From D towards DQG, one inequality at a time: methanethiol (CH₃SH), (4e, 4o)

The model geometry is Cs, with these bond lengths in Å: C–S 1.81; C–H1, C–H3 1.09; C–H2 1.09; S–H4 1.35. Angles: H2–C–S 106°, H1–C–S 112°, H4–S–C 97°. Dihedrals: H1–C–S–H4 62°, H2–C–S–H4 180°. H is the Coulomb Hamiltonian of 4 electrons in the 4 natural orbitals of a ¹A′ CASSCF/cc-pVDZ solution, with 11 inner orbitals (8 a′, 3 a″) kept full. This finite model is defined by its integrals in double precision, and its lower bounds say nothing about the continuum.

Orbitals (Cs labels; main atomic weights):
1 (a′): σ(C–H2); C 2p 43%, H2 1s 38%
2 (a′): σ(S–H4); S 3p 48%, H4 1s 40%
3 (a′): σ*(S–H4); H4 1s 49%, S 3p 36%
4 (a′): σ*(C–H2); H2 1s 50%, C 2p 29%

The determinant Φ with occupations |2200⟩ lies at −437.7250 hartree. E is H's lowest singlet eigenvalue, in millihartree (mEh) from there, and −E will be called the correlation energy. Starting from the D lower bound, how much does each short violated inequality of type Q or G buy?

Energy bounds are rounded outwards (lower ones down, upper ones up). The gaps and percentages that follow come from the printed numbers.

⟨H⟩ is linear in the one- and two-electron density matrices (the moments), so its minimum under conditions that every state obeys is a lower bound, here certified in interval arithmetic. The minimizing moments are called the optimum. With annihilators a, occupations n = a†a and their total N, ⟨B†B⟩ ≥ 0 for any linear combination B of monomials aa (D), a†a† (Q) or a†a (G). The moments are spin-invariant, and obey the sum rules ⟨X(N − 4)⟩ = ⟨XS_z⟩ = 0 for X = 1 or a†a.

Full CI (20 ¹A′ functions) gives a state Ψ with the leading weights |2200⟩ 0.980, |2020⟩ 0.0097, |0202⟩ 0.0062, |1102⟩ 0.0015, |1120⟩ 0.0011, |0211⟩ 0.00044 and occupations 1.983, 1.976, 0.023, 0.017. Ψ proves E ≤ −31.5091 and is numerically exact, so a lower bound's gap to that is its own slack. D gives E ≥ −848.6, a gap of 2593% of the correlation energy, and DQG gives E ≥ −31.5248 (0.050%, in 0.03 s). Each step below finds a few monomials that expose a violation in the last optimum, imposes the condition on all their combinations (a small block of its matrix), and minimizes again. Progress is given as a share of the way from D to DQG. Moments are uncertified, and those of the D optimum include the occupations 1.991, 1.970, 0.038, 0.001.

Step 1. The optimum violates Q on orbital 1 [σ(C–H2)]. For B = a†₁↑a†₁↓, B†B = (1−n₁↑)(1−n₁↓) = 1 − n₁↑ − n₁↓ + n₁↑n₁↓ has the mean 0.007 in Ψ, but −0.513 in that optimum. Then E ≥ −710.8, up by 137.8, and 17% of the way.

Step 2. The optimum violates Q on orbitals 1 [σ(C–H2)] and 2 [σ(S–H4)]. Take B₁ = a†₂↑a†₂↓ and B₂ = a†₁↑a†₁↓.
rounded mean of | Ψ | after step 1
B₁†B₁ = (1−n₂↑)(1−n₂↓) = 1 − n₂↑ − n₂↓ + n₂↑n₂↓ | 0.010 | 0.008
B₂†B₂ = (1−n₁↑)(1−n₁↓) = 1 − n₁↑ − n₁↓ + n₁↑n₁↓ | 0.007 | 0.000
B₁†B₂ = a₂↓a₂↑a†₁↑a†₁↓ = a†₁↑a†₁↓a₂↓a₂↑ | 0.002 | −0.990
In the last column B₂ has a mean square of about zero, which by Cauchy–Schwarz leaves no room for such a cross term. For B = B₁ + B₂, ⟨B†B⟩ = 0.008 + 0.000 − 2×0.990 = −1.972, against 0.021 in Ψ. Then E ≥ −429.3, up by 281.5, and 51% of the way.

Step 3. The optimum violates G on orbitals 1 [σ(C–H2)] and 2 [σ(S–H4)]. Take B₁ = a†₁↑a₂↓ and B₂ = a†₂↑a₂↓.
rounded mean of | Ψ | after step 2
B₁†B₁ = (1−n₁↑)n₂↓ = n₂↓ − n₁↑n₂↓ | 0.007 | 0.008
B₂†B₂ = (1−n₂↑)n₂↓ = n₂↓ − n₂↑n₂↓ | 0.002 | −0.002
B₁†B₂ = −n₂↓a†₂↑a₁↑ | −0.002 | 0.492
The last column's −0.002 for B₂ is already impossible, and the cross term makes it worse. For B = B₁ − B₂, ⟨B†B⟩ = 0.008 − 0.002 − 2×0.492 = −0.978, against 0.013 in Ψ. Then E ≥ −90.1, up by 339.2, and 93% of the way.

Step 4. The optimum violates Q on orbitals 2 [σ(S–H4)] and 3 [σ*(S–H4)]. Take B₁ = a†₂↑a†₃↓ and B₂ = a†₂↑a†₂↓.
rounded mean of | Ψ | after step 3
B₁†B₁ = (1−n₂↑)(1−n₃↓) = 1 − n₂↑ − n₃↓ + n₂↑n₃↓ | 0.001 | 0.027
B₂†B₂ = (1−n₂↑)(1−n₂↓) = 1 − n₂↑ − n₂↓ + n₂↑n₂↓ | 0.010 | 0.000
B₁†B₂ = −(1 − n₂↑)a†₂↓a₃↓ | 0.000 | −0.146
In the last column B₂ has a mean square of about zero, which by Cauchy–Schwarz leaves no room for such a cross term. For B = B₁ + B₂, ⟨B†B⟩ = 0.027 + 0.000 − 2×0.146 = −0.265, against 0.011 in Ψ. Then E ≥ −73.5, up by 16.6, and 95% of the way.

Step 5. The optimum violates G on orbitals 1 [σ(C–H2)], 2 [σ(S–H4)] and 3 [σ*(S–H4)]. Take B₁ = a†₂↑a₃↓ and B₂ = a†₁↑a₂↓.
rounded mean of | Ψ | after step 4
B₁†B₁ = (1−n₂↑)n₃↓ = n₃↓ − n₂↑n₃↓ | 0.011 | 0.054
B₂†B₂ = (1−n₁↑)n₂↓ = n₂↓ − n₁↑n₂↓ | 0.007 | 0.034
B₁†B₂ = a†₃↓a₂↑a†₁↑a₂↓ = −a†₁↑a†₃↓a₂↓a₂↑ | 0.000 | 0.194
In the last column the cross term's size exceeds the Cauchy–Schwarz limit √(0.054×0.034) = 0.043. For B = B₁ − B₂, ⟨B†B⟩ = 0.054 + 0.034 − 2×0.194 = −0.300, against 0.018 in Ψ. Then E ≥ −57.7, up by 15.8, and 97% of the way.

Step 6. The optimum violates G on orbitals 1 [σ(C–H2)], 2 [σ(S–H4)] and 4 [σ*(C–H2)]. Take B₁ = a†₂↓a₁↓ and B₂ = a†₁↑a₄↑.
rounded mean of | Ψ | after step 5
B₁†B₁ = n₁↓(1−n₂↓) = n₁↓ − n₁↓n₂↓ | 0.012 | 0.035
B₂†B₂ = (1−n₁↑)n₄↑ = n₄↑ − n₁↑n₄↑ | 0.007 | 0.018
B₁†B₂ = a†₁↓a₂↓a†₁↑a₄↑ = −a†₁↑a†₁↓a₄↑a₂↓ | 0.000 | −0.112
In the last column the cross term's size exceeds the Cauchy–Schwarz limit √(0.035×0.018) = 0.025. For B = B₁ + B₂, ⟨B†B⟩ = 0.035 + 0.018 − 2×0.112 = −0.171, against 0.019 in Ψ. Then E ≥ −56.2, up by 1.5, and 97% of the way.

Step 7. The optimum violates G on orbitals 1 [σ(C–H2)] and 3 [σ*(S–H4)]. Take B₁ = a†₁↑a₃↓ and B₂ = a†₁↑a₁↓.
rounded mean of | Ψ | after step 6
B₁†B₁ = (1−n₁↑)n₃↓ = n₃↓ − n₁↑n₃↓ | 0.001 | 0.007
B₂†B₂ = (1−n₁↑)n₁↓ = n₁↓ − n₁↑n₁↓ | 0.002 | −0.002
B₁†B₂ = (1 − n₁↑)a†₃↓a₁↓ | 0.000 | −0.035
The last column's −0.002 for B₂ is already impossible, and the cross term makes it worse. For B = B₁ + B₂, ⟨B†B⟩ = 0.007 − 0.002 − 2×0.035 = −0.065, against 0.003 in Ψ. Then E ≥ −55.5, up by 0.7, and 97% of the way.

Step 8. The optimum violates Q on orbitals 1 [σ(C–H2)], 2 [σ(S–H4)] and 4 [σ*(C–H2)]. Take B₁ = a†₁↑a†₂↓ and B₂ = a†₁↑a†₄↓.
rounded mean of | Ψ | after step 7
B₁†B₁ = (1−n₁↑)(1−n₂↓) = 1 − n₁↑ − n₂↓ + n₁↑n₂↓ | 0.002 | 0.011
B₂†B₂ = (1−n₁↑)(1−n₄↓) = 1 − n₁↑ − n₄↓ + n₁↑n₄↓ | 0.001 | −0.002
B₁†B₂ = −(1 − n₁↑)a†₄↓a₂↓ | 0.000 | −0.028
The last column's −0.002 for B₂ is already impossible, and the cross term makes it worse. For B = B₁ + B₂, ⟨B†B⟩ = 0.011 − 0.002 − 2×0.028 = −0.047, against 0.003 in Ψ. Then E ≥ −54.5, up by 1.0, and 97% of the way.

Step 9. The optimum violates Q on orbitals 1 [σ(C–H2)], 2 [σ(S–H4)] and 3 [σ*(S–H4)]. Take B₁ = a†₁↑a†₁↓ and B₂ = a†₂↑a†₃↓.
rounded mean of | Ψ | after step 8
B₁†B₁ = (1−n₁↑)(1−n₁↓) = 1 − n₁↑ − n₁↓ + n₁↑n₁↓ | 0.007 | 0.014
B₂†B₂ = (1−n₂↑)(1−n₃↓) = 1 − n₂↑ − n₃↓ + n₂↑n₃↓ | 0.001 | 0.009
B₁†B₂ = a₁↓a₁↑a†₂↑a†₃↓ = a†₂↑a†₃↓a₁↓a₁↑ | 0.000 | 0.041
In the last column the cross term's size exceeds the Cauchy–Schwarz limit √(0.014×0.009) = 0.011. For B = B₁ − B₂, ⟨B†B⟩ = 0.014 + 0.009 − 2×0.041 = −0.059, against 0.008 in Ψ. Then E ≥ −54.1, up by 0.4, and 97% of the way.

Step 10. The optimum violates G on orbitals 1 [σ(C–H2)] and 2 [σ(S–H4)]. Take B₁ = a†₂↑a₁↓ and B₂ = a†₁↑a₁↓.
rounded mean of | Ψ | after step 9
B₁†B₁ = n₁↓(1−n₂↑) = n₁↓ − n₁↓n₂↑ | 0.010 | 0.016
B₂†B₂ = (1−n₁↑)n₁↓ = n₁↓ − n₁↑n₁↓ | 0.002 | 0.005
B₁†B₂ = −n₁↓a†₁↑a₂↑ | 0.002 | −0.035
In the last column the cross term's size exceeds the Cauchy–Schwarz limit √(0.016×0.005) = 0.009. For B = B₁ + B₂, ⟨B†B⟩ = 0.016 + 0.005 − 2×0.035 = −0.049, against 0.016 in Ψ. Then E ≥ −50.5, up by 3.6, and 98% of the way.

Some later steps, taken in the same way:
step | type | the block's lowest eigenvalue | E ≥ | of the way | gap over −E
15 | Q | −0.012 | −45.2 | 98% | 43%
20 | G | −0.0047 | −41.3 | 99% | 31%
30 | G | −0.0014 | −36.3 | 99.4% | 15%
40 | G | −0.0014 | −35.6 | 99.5% | 13%

At step 10, withdrawing the block of step 1, 2, 3, 4, 5, 6, 7, 8, 9 or 10 would cost under 0.1, 126.4, 5.6, 17.3, 11.2, 0.2, 1.0, 0.5, under 0.1 or 3.6 mEh. After step 40, the whole matrices still have an eigenvalue of −0.011 in Q and −0.044 in G.